Bounds on ground-state correlations in the attractive Hubbard model on the diamond chain at n = 4/9

Spin-½ electrons move on an infinite one-dimensional lattice with sites A, B and C in each cell. Each cell's bonds, with the far end's cell offset in brackets, are A–B, A–C, B–A(1), C–A(1). Coordination numbers are 4 for A, and 2 for B and C.

  H = −Σ_bonds t T_ij + Σ_sites U d_i,

with T_ij = Σ_σ (c†_iσ c_jσ + h.c.), n_i = n_i↑ + n_i↓ and d_i = n_i↑ n_i↓. Here t = 1 and U = −1. There are n = 4/9 electrons per site, or 4/3 per cell, and e is the ground-state energy per site. What can be proved about ⟨d(B0)⟩ and ⟨n(A0)⟩ and about other local means, in any ground state averaged over the translations and point symmetries of H? Sites are named by position, so B1 is site B of cell 1.

Bounds and proved ranges are rounded outwards (lower ends down, upper ends up). Percentages and ratios come from the printed numbers.

Averaging also over spin rotations changes none of the means bounded here. The state's expectation values (moments) have the given density, and obey four more kinds of constraint. Minimizing and maximizing a mean over all symmetric moments that do so is a semidefinite program, whose dual certifies the range.

Positivity: ⟨O†O⟩ ≥ 0 for every O on one bond, and for all linear combinations of the following. Operators are taken from windows: those of radius 0 to 4, counted in bonds, around the site A0 hold 1, 5, 7, 11 and 13 sites. The largest supplies c_i; b_i. That of radius 1 supplies S_i; {n_i, n_i²}; c_i c_i; c†_i c_j; c_i c_j; ñ_i c_j; S_i c_j; c†_i c_j c_j; S_i S_j; c†_i c_j c_k. Here a pair i, j is a bond; a triple i, j, k is any three connected sites; ñ_i = n_i − 1; b_iσ = (2n_i,−σ − 1)c_iσ; S is the spin. Adjoints and all spin components are included. Positivity is also imposed for all O on the sites A0 B0 C0 A1. These involve 716 moments and give e ≥ −1.1251.

Energy: a ground state lies below every trial state. Uncorrelated sites, filled at random so as to minimize just the on-site terms, have energy −2/9. A Hartree–Fock state with no appreciable local spins and about equal densities on equivalent sites gives e ≤ −1.0959. Matrix-product states of bond dimension 16, 40 and 100 give e ≤ −1.0953, −1.1006 and −1.1018. So the moments' energy is held below −1.1018.

Stationarity: ⟨[H, O]⟩ = 0 for every number-conserving O. A search among O of low degree gave 31 independent equations with no new moments, raising the bound to −1.1245. Examples follow. We write P_ij = c†_i↑ c†_i↓ c_j↓ c_j↑ + h.c., X_ij = Σ_σ (c†_iσ c_jσ + h.c.) n_i,−σ, Y_ij = Σ_σ (c†_iσ c_jσ + h.c.)(n_i,−σ − n_j,−σ)², S_ij = ½ c†_i σ c_j + h.c. (σ being the Pauli matrices) and R_kij = c†_k↑ c†_k↓ (c_i↓ c_j↑ + c_j↓ c_i↑) + h.c.
O = Σ_σ n_i,−σ c†_iσ c_jσ − h.c., with i = B1, j = A1, gives after merging equivalent terms
  4⟨d(B1)⟩ − ⟨n(A1) n(B1)⟩ + 4⟨S(A1)·S(B1)⟩ + 2⟨P(A1,B1)⟩ + 0.5⟨X(A1,B1)⟩ − 0.5⟨X(B1,A1)⟩ − 0.5⟨Y(A1,B1)⟩ + ⟨X(B1,C1)⟩ + ⟨X(B0,B1)⟩ + ⟨X(C0,B1)⟩ − 0.5⟨n(B1) T(A1,A2)⟩ + 2⟨S(B1)·S(A1,A2)⟩ + ⟨R(B1,A1,A2)⟩ = 0.
From the best trial state's unrounded means these terms are about 0.14, −0.14, −0.21, 0.19, 0.14, −0.07, −0.20, 0.11, 0.05, 0.05, −0.01, −0.22 and 0.17, which cancel to two decimals. Without stationarity, the moments found at the lowest and highest ⟨d(B0)⟩ make it −0.28 and 0.32.
O = Σ_σ c†_iσ c_jσ − h.c., with i = B1, j = A1, gives after merging equivalent terms
  −2⟨n(A1)⟩ + 2⟨n(B1)⟩ + ⟨X(A1,B1)⟩ − ⟨X(B1,A1)⟩ + ⟨T(B1,C1)⟩ − ⟨T(A1,A2)⟩ + ⟨T(B0,B1)⟩ + ⟨T(C0,B1)⟩ = 0.
From the best trial state's unrounded means these terms are about −1.39, 0.64, 0.28, −0.14, 0.63, −0.56, 0.27 and 0.27, which cancel to two decimals. Without stationarity, the moments found at the lowest and highest ⟨d(B0)⟩ make it −0.26 and 0.31.
O = Σ_σ n_i,−σ c†_iσ c_jσ − h.c., with i = A1, j = B1, gives after merging equivalent terms
  4⟨d(A1)⟩ − ⟨n(A1) n(B1)⟩ + 4⟨S(A1)·S(B1)⟩ + 2⟨P(A1,B1)⟩ − 0.5⟨X(A1,B1)⟩ + 0.5⟨X(B1,A1)⟩ − 0.5⟨Y(A1,B1)⟩ + ⟨X(A1,A2)⟩ − 0.5⟨n(A1) T(B1,C1)⟩ + 2⟨S(A1)·S(B1,C1)⟩ + ⟨R(A1,B1,C1)⟩ − 0.5⟨n(A1) T(B0,B1)⟩ + 2⟨S(A1)·S(B0,B1)⟩ + ⟨R(A1,B0,B1)⟩ − 0.5⟨n(A1) T(C0,B1)⟩ + 2⟨S(A1)·S(C0,B1)⟩ + ⟨R(A1,C0,B1)⟩ = 0.
Without stationarity, the moments found at the lowest and highest ⟨d(B0)⟩ make it 0.05 and −0.03.

Stability: the state is a ground state of H − μN for some chemical potential μ, so ⟨O†[H − μN, O]⟩ ≥ 0. This is imposed for linear combinations of one-site operators from the window of radius 1. Since μ is unknown, they have to conserve N. For Hermitian O it is the sum rule ⟨[O, [H, O]]⟩ ≥ 0:
  O = d(B0) gives 2⟨X(B0,A0)⟩ ≥ 0;
  O = n(B0) gives 2⟨T(A0,B0)⟩ ≥ 0.

The table has the proved ranges as constraints are added, and then as some are weakened again.
constraints | ⟨d(B0)⟩ | ⟨n(A0)⟩ | seconds
single bonds and energy | 0.0000 to 0.2092 | 0.235 to 1.117 | <0.1
positivity and energy | 0.0102 to 0.0773 | 0.542 to 0.834 | 10
+ stationarity | 0.0259 to 0.0535 | 0.656 to 0.727 | 9
+ stability | 0.0259 to 0.0535 | 0.656 to 0.727 | 9
all four, with the mean-field ceiling −1.0959 | 0.0249 to 0.0566 | 0.648 to 0.734 | 10
no energy ceiling | 0.0000 to 0.2706 | 0.000 to 0.967 | 8
no energy ceiling and no stability | 0.0000 to 0.2707 | 0.000 to 0.967 | 8
For ⟨d(B0)⟩, stationarity narrows the range by 59%. With no ceiling it is 9.8 times as wide. For ⟨n(A0)⟩, stationarity narrows the range by 76%. With no ceiling it is 14 times as wide.

With all constraints, the proved ranges are these, beside uncertified values.
mean | bonds apart | proved range | best trial state | mean field
⟨n(A0)⟩ | 0 | 0.656 to 0.727 | 0.693 | 0.694
⟨n(B0)⟩ | 0 | 0.303 to 0.339 | 0.320 | 0.319
⟨d(B0)⟩ | 0 | 0.0259 to 0.0535 | 0.0351 | 0.0255
⟨d(A0)⟩ | 0 | 0.113 to 0.176 | 0.140 | 0.121
⟨T(A0,B0)⟩ | 1 | 0.762 to 0.792 | 0.774 | 0.779
⟨T(B0,C0)⟩ | 2 | 0.562 to 0.665 | 0.635 | 0.639
⟨T(B0,C1)⟩ | 2 | 0.238 to 0.346 | 0.265 | 0.267
⟨S(A0)·S(B0)⟩ | 1 | −0.069 to −0.044 | −0.053 | −0.057
⟨S(B0)·S(C0)⟩ | 2 | −0.053 to −0.021 | −0.034 | −0.038
⟨S(B0)·S(C1)⟩ | 2 | −0.048 to 0.016 | −0.006 | −0.007
⟨n(A0) n(B0)⟩ | 1 | 0.101 to 0.182 | 0.140 | 0.146
⟨n(B0) n(B1)⟩ | 2 | 0.032 to 0.187 | 0.093 | 0.093
⟨n(B0) n(C0)⟩ | 2 | 0.034 to 0.116 | 0.045 | 0.051
⟨P(A0,B0)⟩ | 1 | 0.066 to 0.143 | 0.097 | 0.076

The sign of the spin correlation is antiferromagnetic for ⟨S(A0)·S(B0)⟩ and ⟨S(B0)·S(C0)⟩, and left open for ⟨S(B0)·S(C1)⟩. The ranges prove, for instance, ⟨n(A0)⟩ > ⟨n(B0)⟩, ⟨d(A0)⟩ > ⟨d(B0)⟩ and ⟨T(B0,C0)⟩ > ⟨T(B0,C1)⟩. They exclude the mean-field value of ⟨d(B0)⟩. The energy itself is known to 2.6% of the 0.8796 gained over the uncorrelated sites: −1.1245 ≤ e ≤ −1.1018.